Weighted clusters for the spin-1/2 Heisenberg model in a field on the Kekulé honeycomb lattice, J = (1, 0.6), h = 2

Spins 1/2 sit on the infinite Kekulé honeycomb lattice. Its 2D cell has six sites (A1 to A6), and A6(0,−1) is A6 shifted by (0,−1) cells. Each cell's nine bonds form two symmetry classes:
class 1, J₁ = 1: A1–A2, A1–A4, A2–A3, A3–A6, A4–A5, A5–A6 (making hexagons)
class 2, J₂ = 0.6: A1–A6(0,−1), A2–A5(1,−1), A3–A4(1,0) (making dimers)
H = Σ J Sᵢ·Sⱼ − h Σ Sᶻᵢ counts each bond once, with h = 2 and ħ = 1. Bound the ground-state energy per site, e.

Bounds are rounded outwards (lower ones down, upper ones up), and a tiny safety margin can shift even round values. Gaps and percentages come from the printed numbers.

Let c₁, c₂ be the means of ⟨S·S⟩ over each class and m that of ⟨Sᶻ⟩ over the sites. Then e = c₁ + 0.3 c₂ − 2m. Let each bond take the field (10/13)|J| from each end. One bond splits by its total Sᶻ, with levels −0.75, 0.25, −27/52, 53/52 in class 1; −0.45, 0.15, −81/260, 159/260 in class 2. Term by term, e ≥ −0.75 − (1/2) × 0.45 = −0.9750.

Any state bounds e from above. These repeat a unit along the given cell vectors, perhaps with commuting or disjoint gates on top, so that interval arithmetic can evaluate them on the infinite lattice.
optimized unit | repeated by | e ≤
six unentangled spins | (1,0) (0,1) | −0.7096
six spins with 9 commuting gates exp(−iθSᶻSᶻ), one a bond, in local axes | (1,0) (0,1) | −0.7332
two 12-site clusters | (2,−2) (1,1) | −0.7373
two 12-site clusters joined by six 4-site gates | (2,−2) (1,1) | −0.7432

For Anderson's cluster bound, spread one cell's total couplings, 6 for c₁, 1.8 for c₂ and −12 for m, over the matching terms in a cluster, to make an operator W. Averaged over its symmetry copies, ⟨W⟩ = 6e in the ground state, so e ≥ λ/6 for its lowest eigenvalue λ. The weights can be tuned, and other terms added with weights that cancel over equivalent places, since neither changes that average. These are six of 44 clusters tried with tuned weights, each the best trade-off of bound and simplicity in its size range, except V, picked as a weaker contrast:
I, a class-2 bond with three of its four neighbours: A1, A6(0,−1), A4, A2, A5(0,−1)
II, a class-1 bond with its four neighbours: A1, A2, A3, A4, A6(0,−1), A5(1,−1)
III, A1 with its three neighbours and five further sites: A1, A6(0,−1), A2, A4, A3, A5, A6, A3(−1,0), A5(1,−1)
IV, a class-1 hexagon with its six neighbours: A1, A2, A3, A6, A5, A4, A1(0,1), A3(−1,0), A4(1,0), A6(0,−1), A2(−1,1), A5(1,−1)
V, a hexagon with its six neighbours: A1, A4, A3(−1,0), A2(−1,0), A5(0,−1), A6(0,−1), A2, A5, A1(−1,0), A3(0,−1), A4(0,−1), A6(−1,0)
VI, a class-1 bond with its four neighbours and eight further sites: A1, A2, A3, A4, A6(0,−1), A5(1,−1), A3(0,−1), A4(1,−1), A5, A6, A3(−1,0), A4(1,0), A1(0,1), A2(−1,1)

The table has certified lower bounds on e, with the number of free weights in brackets. The gap is from a row's best bound to the best trial state's energy, relative to that energy's magnitude, 0.7432.
cluster | sites | bonds by class | equal weights | tuned weights | added pair terms | added three-site terms | gap | seconds
I | 5 | 3+1 | −0.9445 | −0.7965 (6) | −0.7956 (14) | −0.7956 (32) | 7.1% | 0.2
II | 6 | 3+2 | −0.9849 | −0.7798 (3) | −0.7768 (7) | −0.7767 (13) | 4.5% | 0.3
III | 9 | 6+3 | −0.8965 | −0.7691 (8) | −0.7644 (32) | −0.7644 (139) | 2.9% | 2
IV | 12 | 6+6 | −0.9990 | −0.7591 (1) | none free | none free | 2.1% | 1
V | 12 | 9+3 | −0.8656 | −0.7620 (2) | −0.7602 (8) | −0.7601 (26) | 2.3% | 3
VI | 14 | 8+7 | −0.9021 | −0.7585 (13) | −0.7547 (77) | not run | 1.5% | 45
On VI, tuned weights close 90% of the gap from −0.9021 and added pair terms 2.4%.

Number the sites of IV from 1 to 12. Each row's terms share its weight evenly.
for | terms | equal weight | mean in a ground state of that W | tuned weight
c₁ | 1–2, 1–6, 2–3, 3–4, 4–5, 5–6 | 6 | −0.349 | 6
c₂ | 1–10, 2–12, 3–9, 4–7, 5–11, 6–8 | 1.8 | 0.055 | 1.8
m | 1, 2, 3, 4, 5, 6 | −6 | 0.169 | −10.93
m | 7, 8, 9, 10, 11, 12 | −6 | 0.498 | −1.07
Equal weights let m be 0.169 on site 1 but 0.498 on the equivalent site 7. Tuning gives these two terms the weights −1.8 and −0.18, and both means become 0.281 in a mixture of the tuned W's lowest states. For total Sᶻ = 1, 2, 3, 4, 5, W's lowest levels are −4.4446, −4.5153, −4.5544, −4.5543, −4.4330, and no other sector goes below the least of them. With these rounded weights, interval Cholesky factorization proves W ≥ −4.5545, so e ≥ −0.7591.

The best lower bound is the table's entry for VI with added pair terms, whose certificate isn't printed. So −0.7547 ≤ e ≤ −0.7432, which is 0.0336 to 0.0451 below the unentangled state's −0.7096. Diagonalizing 12 sites with periods (1,0) (1,−2) gives an uncertified −0.7560, which the lower bound rules out for the infinite lattice.
uncertified mean | optimum of cluster VI | best trial state | difference × coefficient in e
c₁ | −0.1501 | −0.1234 | 0.0267
c₂ | −0.1203 | −0.0766 | 0.0131
m | 0.2842 | 0.2985 | −0.0286
The last column adds up to 0.0112, which differs from cluster VI's gap of 0.0115 owing to rounding.

Retuning cluster IV, without added terms, at other values of h gives these bounds, beside its uncertified means:
h | e ≥ | c₁ | c₂ | m
0.5 | −0.5220 | −0.41 | −0.30 | 0.05
1 | −0.5633 | −0.36 | −0.27 | 0.12
1.5 | −0.6422 | −0.29 | −0.22 | 0.19
2.5 | −0.9334 | 0.08 | 0.08 | 0.42
3 | −1.1751 | 0.25 | 0.25 | 0.50
4 | −1.6751 | 0.25 | 0.25 | 0.50
Used as a trial state at another h, the original ground state has energy e + (−m)(h − 2), which can't be below that row's bound. Since e ≤ −0.7432, h = 2.5 gives m ≤ (−0.9334 + 0.7432)/(−0.5) ≤ 0.381 and h = 1.5 gives m ≥ (−0.6422 + 0.7432)/0.5 ≥ 0.202.